Covering a molecule with small reduced density matrices: 6 electrons in 6 orbitals of the triplet [CH3][Ge][SiH3]

The triplet CH₆GeSi (SMILES [CH3][Ge][SiH3]). Bond lengths in Å: C–Ge 2.03; Ge–Si 2.36. We keep 6 electrons in 6 delocalized ROHF/def2-SVP orbitals of the triplet, named by their main parts, and freeze the other 52. Filled in the mean field: 1 = σ(Ge–Si) + σ(C–Ge), 2 = σ(Ge–Si) − σ(C–Ge). Half filled: 3 = sp(Ge), 4 = p(Ge). Empty: 5 = σ*(Ge–Si), 6 = σ*(C–Ge).

H = Σ h_pq E_pq + ½ Σ (pq|rs)(E_pq E_rs − δ_qr E_ps), where E_pq = a_p†a_q + b_p†b_q, and a and b annihilate up and down electrons. Our bounds are for this finite model, defined by these rounded integrals, with h_pq = h_qp, (pq|rs) = (qp|rs) = (rs|pq) and all others zero. Repulsion integrals under 15 were replaced by their mean field. All energies are in millihartree.
h11 = −2281, h22 = −2012, h33 = −1776, h44 = −1708, h55 = −1430, h66 = −1562, h12 = 28, h13 = −32, h15 = −161, h16 = 120, h23 = −7, h25 = −128, h26 = −35, h35 = 20, h36 = −18
(11|11) = 405, (11|22) = 374, (11|33) = 310, (11|44) = 318, (11|55) = 312, (11|66) = 378, (22|22) = 377, (22|33) = 285, (22|44) = 286, (22|55) = 311, (22|66) = 354, (33|33) = 373, (33|44) = 311, (33|55) = 279, (33|66) = 300, (44|44) = 337, (44|55) = 274, (44|66) = 290, (55|55) = 332, (55|66) = 260, (66|66) = 417
(12|12) = 118, (13|13) = 46, (14|14) = 45, (15|15) = 36, (16|16) = 57, (23|23) = 25, (24|24) = 15, (25|25) = 42, (26|26) = 66, (34|34) = 35, (35|35) = 34, (36|36) = 34, (46|46) = 16, (56|56) = 15
(11|12) = −28, (11|13) = −20, (11|15) = 39, (11|16) = −25, (11|25) = 30, (22|13) = −28, (22|15) = 20, (22|26) = −20, (33|13) = 47, (33|15) = 17, (33|16) = −19, (33|25) = 33, (33|26) = 29, (33|35) = −29, (33|36) = 16, (44|13) = 27, (44|15) = 36, (44|16) = −32, (44|25) = 34, (44|26) = 26, (55|12) = 55, (55|15) = 17, (55|16) = −25, (55|23) = −25, (55|26) = 24, (55|35) = 19, (66|12) = −82, (66|15) = 27, (66|23) = 32, (66|25) = 41, (66|26) = −50, (66|35) = −21, (66|36) = −33
(12|23) = −33, (12|25) = −19, (12|26) = 53, (12|35) = 31, (12|36) = 43, (13|25) = 20, (13|26) = 31, (13|35) = −17, (13|56) = 18, (14|34) = 26, (14|46) = −16, (15|25) = 24, (16|23) = 18, (16|26) = −38, (23|25) = 18, (23|26) = −15, (25|35) = −22, (26|36) = 29

We want to raise a lower bound on the energy E of the lowest triplet by treating small clusters of orbitals exactly. Which clusters should they be, and how much does it matter that they agree where they overlap? The variational 2-RDM (two-electron reduced density matrix) lower bound, or bootstrap, is a semidefinite program. Its unknowns are the one- and two-body moments (expectation values), and it minimizes ⟨H⟩ under conditions that the true state meets. The moments that it finds, the minimizer, need not be those of any state. They can be taken real, and averaged over spin rotations and the changes of orbitals' signs that leave H unchanged. For an open shell, averaging over rotations makes the program smaller but the bound weaker. We start with the sum rules ⟨N⟩ = 6, ⟨E_pq N⟩ = 6⟨E_pq⟩ and ⟨S²⟩ = 2, and with ⟨O†O⟩ ≥ 0 for every O that removes two electrons (the P condition), adds two (Q) or moves one (G). At each step we try several further conditions, and keep the cheapest that gains at least two thirds as much as the best.

For orbital 1, say, α1 = a1†a1, β1 = b1†b1, α1′ = 1 − α1, n1 = E11, m1 = 2 − n1, q1 = n1 − 1, S1 is its spin, and z1, s1 and d1 project on zero, single and double occupation. A configuration lists the number of electrons in each orbital. The upper bound comes from a truncated configuration-interaction (CI) trial state, here CISD (up to two electrons moved from 221100), at −7504.668. Its main configurations, with their weights rounded down, are 221100 97.8%, 201102 0.39%, 111102 0.26%, 112101 0.16%, 201120 0.16%, 021102 0.16%. We build several such states with the help of full CI, which is affordable here, and pick one with a small error. Full CI also guides the search, by showing how much is left to gain. Numbers are computed in floating point unless they are called proved. Proved bounds are rounded outwards. Unproved energies and gains can be off by 1 in their last digit, as we round them so that they add up. Working uses the printed numbers, an expectation value given without working uses the unrounded moments, and a 0 may be a small number rounded.

Step 1. P, Q and G give −7514.176, which leaves a gap of 9.508. We show a few of the moments, rounded, in units of 10⁻⁴. We mostly pick ones that differ a lot from the trial state's, or that a test below depends on.
moment | meaning | trial state | minimizer
d5 | σ*(Ge–Si) doubly occupied | 41 | 106
q4 | excess electrons in p(Ge) | 0 | −137
s4 | p(Ge) singly occupied | 10000 | 9860
z2 | orbital 2 empty | 71 | 134
S2·S4 | spin correlation of orbital 2 and p(Ge) | 6 | 79
E61² | a pair from orbital 1 to σ*(C–Ge) | −796 | −1206
E31E62 | electrons from orbital 1 to sp(Ge) and from orbital 2 to σ*(C–Ge) | −466 | −801
Against the trial state, the minimizer changes the terms of H that move no electrons by +10.80. Among the others, it saves most on moving a pair from orbital 1 to σ*(C–Ge) (−2.34), then two electrons from orbitals 1 and 2 to sp(Ge) and σ*(C–Ge) (−2.25), then an electron from orbital 1 to σ*(C–Ge) (−2.04).

Erdahl's T1 condition is ⟨O†O + OO†⟩ ≥ 0 for any sum O of products of three annihilators. The three-body terms cancel. T2 is like T1, but for products of a creator followed by two annihilators. The negative eigenvalues of the whole T1 matrix, over spin orbitals, add up to −2540 in those units, with most weight on products of the orbitals 246 (8%), 126 (7%), 125 (6%) and 135 (6%). Those of T2 add up to −11143, led by 6†25 (4%), 6†15 (3%), 5†26 (3%) and 2†16 (3%).

To find the numbered tests, we scan thousands of simple inequalities at the minimizer, and pick a few that it breaks, favouring short ones with a large estimated gain.

(1) The spin of p(Ge) can couple to orbital 2 only while that holds one electron, and S2·S4 is −¾ in a singlet and ¼ in a triplet. So S2·S4 ≤ ¼ s2.
⟨¼ s2 − S2·S4⟩ = ¼(69) − 79 ≈ −62, which is impossible. The trial state gives 19.2.

(2) X = β2′ + β4 + α5 − α2′ − β5 takes integer values, so X(X − 1) ≥ 0.
⟨½X(X − 1)⟩ = ⟨α2′ + β5 − α2′β2′ − α2′β4 + β2′β4 − α2′α5 + β2′α5 + α2′β5 − β2′β5 + β4α5 − β4β5 − α5β5⟩ = 168 + 111 − 134 − 108 + 56 − 102 + 93 + 93 − 102 + 38 − 66 − 106 = −59, which is impossible. The trial state gives 47.

We can ask that a few orbitals have a positive reduced density matrix, with only the electron numbers and spins that the other orbitals can complete. Its higher moments are new unknowns, shared with any other condition on those orbitals.
A condition's cost is its number of Lagrange multipliers: one for an equation or inequality, and r(r + 1)/2 for each spin block with r rows, which makes 2034 for P, Q and G. Its least eigenvalue is that of its matrix at the current minimizer, in the moments' units, with a row for each distinct product of operators. Its gain is the rise in the bound when we add it and solve again. A density matrix has a row for each allowed state. Higher moments are chosen to make the least eigenvalue as large as possible, even where kept conditions share them.
We rank the small sets of orbitals by an estimate of their gain, and try the leading ones and a few others. Once we have kept two sets of four orbitals, we rank only sets of three, and try a set of four only if a test points to it or it was a runner-up in the last step.
condition | cost | least eigenvalue | gain
density matrix of {2,4} | 15 | −31 | 0.376
density matrix of {1,2,4} | 103 | −9.2 | 0.531
density matrix of {1,4,5} | 103 | −5.1 | 0.229
density matrix of {1,4,6} | 103 | −8.5 | 1.308
density matrix of {2,3,4} | 103 | −8.2 | 0.541
density matrix of {2,4,5} | 103 | −7.7 | 0.602
density matrix of {1,2,3,6} | 813 | −3.9 | 4.965
density matrix of {1,2,4,6} | 813 | −3.1 | 3.044
We keep the density matrix of {1,2,3,6}, and the gap falls to 4.543.

T2′ extends T2 by letting each of its two squares add its own single annihilators, on any of the same orbitals, to O. Braces limit O to some orbitals. Doublet or quartet limits O to that spin. An independent density matrix keeps its higher moments to itself, which matters only if it has two or more orbitals in common with another. Three-positivity is ⟨O†O⟩ ≥ 0 for every O with terms of degree one and three, with the three-body moments as new unknowns.
How much of that density matrix was needed? Each of these follows from it, and is tried in its place.
condition | cost | least eigenvalue | gain | part of its gain
T1 on {1,2,3,6} | 220 | −76 | 1.688 | 34%
quartet T2 on {1,2,3,6} | 300 | −43 | 1.156 | 23%
density matrices of {1,2,3}, {1,2,6}, {1,3,6} and {2,3,6} | 412 | −9.1 | 2.032 | 41%
independent density matrices of {1,2,3}, {1,2,6}, {1,3,6} and {2,3,6} | 412 | – | 1.942 | 39%
T2′ on {1,2,3,6} | 2928 | −142 | 4.148 | 84%
T1 on {1,2,3,6} plus T2′ on {1,2,3,6} | 3148 | – | 4.161 | 84%
three-positivity on {1,2,3,6} | 5732 | −128 | 4.649 | 94%

Step 2.
moment | meaning | trial state | minimizer
d5 | σ*(Ge–Si) doubly occupied | 41 | 71
m1n5 | holes in orbital 1 times electrons in σ*(Ge–Si) | 69 | 192
S2·S4 | spin correlation of orbital 2 and p(Ge) | 6 | 53
S3·S5 | spin correlation of sp(Ge) and σ*(Ge–Si) | −6 | −49
E31E52 | electrons from orbital 1 to sp(Ge) and from orbital 2 to σ*(Ge–Si) | −469 | −809

(3) The spin of σ*(Ge–Si) can't pair fully with orbital 2 and sp(Ge) at once. They have spin j ≤ 1, and its product with a spin ½ is at least −(j + 1)/2. So S5·(S2 + S3) ≥ −s5.
⟨s5 + S2·S5 + S3·S5⟩ = 22 + (−19) + (−49) = −46, which is impossible. The trial state gives 14.6.

(4) This tests the amplitude for moving an electron from orbital 2 to sp(Ge) with the T1 operators u = a1a2a5 and v = a1a3a5, writing (u,v) for ⟨u†v + vu†⟩.
(u,u) = ⟨α1α2α5 + α1′α2′α5′⟩ = ⟨α5 + α1′α2′ − α1′α5 − α2′α5⟩ = 82 + 21 − 47 − 67 = −11, which is already impossible
(v,v) = ⟨α1α3α5 + α1′α3′α5′⟩ = ⟨α1′ − α1′α3 − α1′α5 + α3α5⟩ = 87 − 51 − 47 + 34 = 23
(u,v) = ⟨−a3†a2α1′ + a3†a2α5⟩ = −1 + 18 = 17
For O = 2u − v, (O,O) = 4(−11) + 23 − 4(17) = −89, which is impossible. The trial state gives 32.

condition | cost | least eigenvalue | gain if independent | gain
density matrix of {1,4,6} | 103 | −4.9 | 0.236 | 0.284
density matrix of {2,3,4} | 103 | −4.2 | 0.171 | 0.183
density matrix of {2,3,5} | 103 | −2.9 | 0.695 | 0.733
density matrix of {4,5,6} | 103 | −2.5 | – | 0.054
density matrix of {1,2,3,5} | 813 | −1.5 | 2.340 | 2.704
density matrix of {1,2,4,6} | 813 | −1.7 | 1.079 | 1.563
We keep the density matrix of {1,2,3,5}, and the gap falls to 1.839.

Step 3.
moment | meaning | trial state | minimizer
d5 | σ*(Ge–Si) doubly occupied | 41 | 50
S2·S4 | spin correlation of orbital 2 and p(Ge) | 6 | 59
S4·S5 | spin correlation of p(Ge) and σ*(Ge–Si) | 3 | −77
E61 | an electron from orbital 1 to σ*(C–Ge) | −5 | 71
E31E52 | electrons from orbital 1 to sp(Ge) and from orbital 2 to σ*(Ge–Si) | −469 | −626

The negative eigenvalues of T1 add up to −552, led by 246 (17%), 245 (10%), 145 (9%) and 146 (7%). Those of T2 add up to −1661, led by 5†45 (8%), 6†46 (7%), 4†26 (5%) and 2†24 (5%).

(5) W = S4·S5 − S5·S6 vanishes unless σ*(Ge–Si) has an unpaired electron. If only orbital 4 has one too, W ≥ −¾, and if only 6 has, W ≥ −¼. If both have, W is 0 in the quartet and ±½√3 in the doublets. So, rounding down, W ≥ −⅞ s5.
⟨⅞ s5 + S4·S5 − S5·S6⟩ = ⅞(41) + (−77) − 11 ≈ −52, which is impossible. The trial state gives 28.6.

condition | cost | least eigenvalue | gain if independent | gain
density matrix of {1,2,4} | 103 | −5.3 | 0.102 | 0.105
density matrix of {1,3,4} | 103 | −1.2 | 0.026 | 0.040
density matrix of {1,4,6} | 103 | −5.3 | 0.158 | 0.178
density matrix of {2,3,4} | 103 | −4.8 | 0.097 | 0.102
density matrix of {4,5,6} | 103 | −3.5 | – | 0.089
density matrix of {1,2,4,6} | 813 | −1.9 | 0.460 | 0.756
The last addition has raised the gain of the density matrix of {4,5,6} from 0.054 to 0.089. We keep the density matrix of {1,2,4,6}, and the gap falls to 1.083.

Step 4.
moment | meaning | trial state | minimizer
d5 | σ*(Ge–Si) doubly occupied | 41 | 48
s4 | p(Ge) singly occupied | 10000 | 9971
S4·S5 | spin correlation of p(Ge) and σ*(Ge–Si) | 3 | 27
E51 | an electron from orbital 1 to σ*(Ge–Si) | 100 | 134
E31E62 | electrons from orbital 1 to sp(Ge) and from orbital 2 to σ*(C–Ge) | −466 | −613
Against the trial state, the minimizer changes the terms of H that move no electrons by +2.38. Among the others, it saves most on moving two electrons from orbitals 1 and 2 to sp(Ge) and σ*(C–Ge) (−0.50), then an electron from orbital 1 to σ*(Ge–Si) (−0.31), then a pair from orbital 1 to σ*(C–Ge) (−0.31).

(6) The spin of p(Ge) can couple to σ*(Ge–Si) only while that holds one electron. So S4·S5 ≤ ¼ s5.
⟨¼ s5 − S4·S5⟩ = ¼(37) − 27 = −17.75, which is impossible. The trial state gives 4.4.

condition | cost | least eigenvalue | gain if independent | gain
density matrix of {4,5} | 15 | −8.7 | – | 0.052
density matrix of {1,4,5} | 103 | −2.4 | 0.060 | 0.060
density matrix of {2,4,5} | 103 | −2.2 | 0.053 | 0.058
density matrix of {2,5,6} | 103 | −0.26 | 0.001 | 0.006
density matrix of {3,4,5} | 103 | −2.4 | 0.174 | 0.191
We keep the density matrix of {3,4,5}, and the gap falls to 0.892.

Step 5. The unit is now 10⁻⁵.
moment | meaning | trial state | minimizer
q4 | excess electrons in p(Ge) | 0 | −112
s4 | p(Ge) singly occupied | 100000 | 99803
q3q4 | excess electrons in sp(Ge) times excess electrons in p(Ge) | 0 | −94
E53q4 | an electron from sp(Ge) to σ*(Ge–Si), times excess electrons in p(Ge) | 0 | −133
E31E62 | electrons from orbital 1 to sp(Ge) and from orbital 2 to σ*(C–Ge) | −4656 | −5821

The negative eigenvalues of T1 add up to −1555, led by 234 (7%), 136 (6%), 135 (6%) and 345 (6%). Those of T2 add up to −3673, led by 6†46 (4%), 5†45 (3%), 5†35 (3%) and 1†34 (3%).

(7) This tests the amplitude for moving an electron from sp(Ge) to σ*(Ge–Si) with the T1 operators u = a3a4b4, v = a4b4a5 and w = a1a3b3.
(u,u) = ⟨α3α4β4 + α3′α4′β4′⟩ = ⟨1 − α3 − α4 − β4 + α3α4 + α3β4 + α4β4⟩ = 51
(v,v) = ⟨α4β4α5 + α4′β4′α5′⟩ = ⟨1 − α4 − β4 − α5 + α4β4 + α4α5 + β4α5⟩ = 86
(w,w) = ⟨α1α3β3 + α1′α3′β3′⟩ = ⟨α1′ − α1′α3 − α1′β3 + α3β3⟩ = 456
(u,v) = ⟨−a5†a3 + a5†a3α4 + a5†a3β4⟩ = −66
(u,w) = ⟨−a4†b4†b3a1⟩ = 82
(v,w) = 0
For O = 6u + 4v − w, (O,O) = 36(51) + 16(86) + 456 + 48(−66) − 12(82) − 8(0) = −484, which is impossible. The trial state gives 440.

condition | cost | least eigenvalue | gain if independent | gain
density matrix of {1,3,4} | 103 | −6.1 | 0.041 | 0.070
density matrix of {1,4,5} | 103 | 1.8 | 0.000 | 0.000
density matrix of {1,5,6} | 103 | −1.5 | 0.008 | 0.020
density matrix of {1,3,4,5} | 813 | −2.6 | 0.096 | 0.167
The last addition has cut the gain of the density matrix of {1,4,5} from 0.060 to 0.000. We keep the density matrix of {1,3,4,5}, and the gap falls to 0.725.

These five additions cost 3355. Leaving out each addition in turn would lose 2.050, 1.610, 0.878, 0.000 and 0.167. So the density matrix of {3,4,5} could now be dropped. For comparison, P, Q and G would leave 4.168 with the density matrices of all triples at a cost of 2060, or 1.961 with all of T1 at a cost of 2695, or 0.443 with all of T2′ at a cost of 30201.

For the member of the multiplet with Sz = S, which S₊ annihilates, instead of the average over rotations, P, Q and G alone would cost 5772 and leave an energy gap of 2.131.

For the conditions that we kept, the Lagrange multipliers write H as a constant plus terms with nonnegative expectation values (a sum-of-squares certificate, too long to print). Rounding them and the trial state, checking in exact arithmetic and rounding the result outwards proves −7505.394 ≤ E ≤ −7504.667.
Evaluating the certificate in the trial state shows where the remaining gap is, rounded so as to add up: 0.010 in P, 0.065 in Q, 0.144 in G, 0.161 in the density matrix of {1,2,3,6}, 0.182 in the density matrix of {1,2,3,5}, 0.089 in the density matrix of {1,2,4,6} and 0.074 in the density matrix of {1,3,4,5}. The other condition has under 0.001. Full CI gives −7504.879, so 0.211 of the gap is the trial state's own error.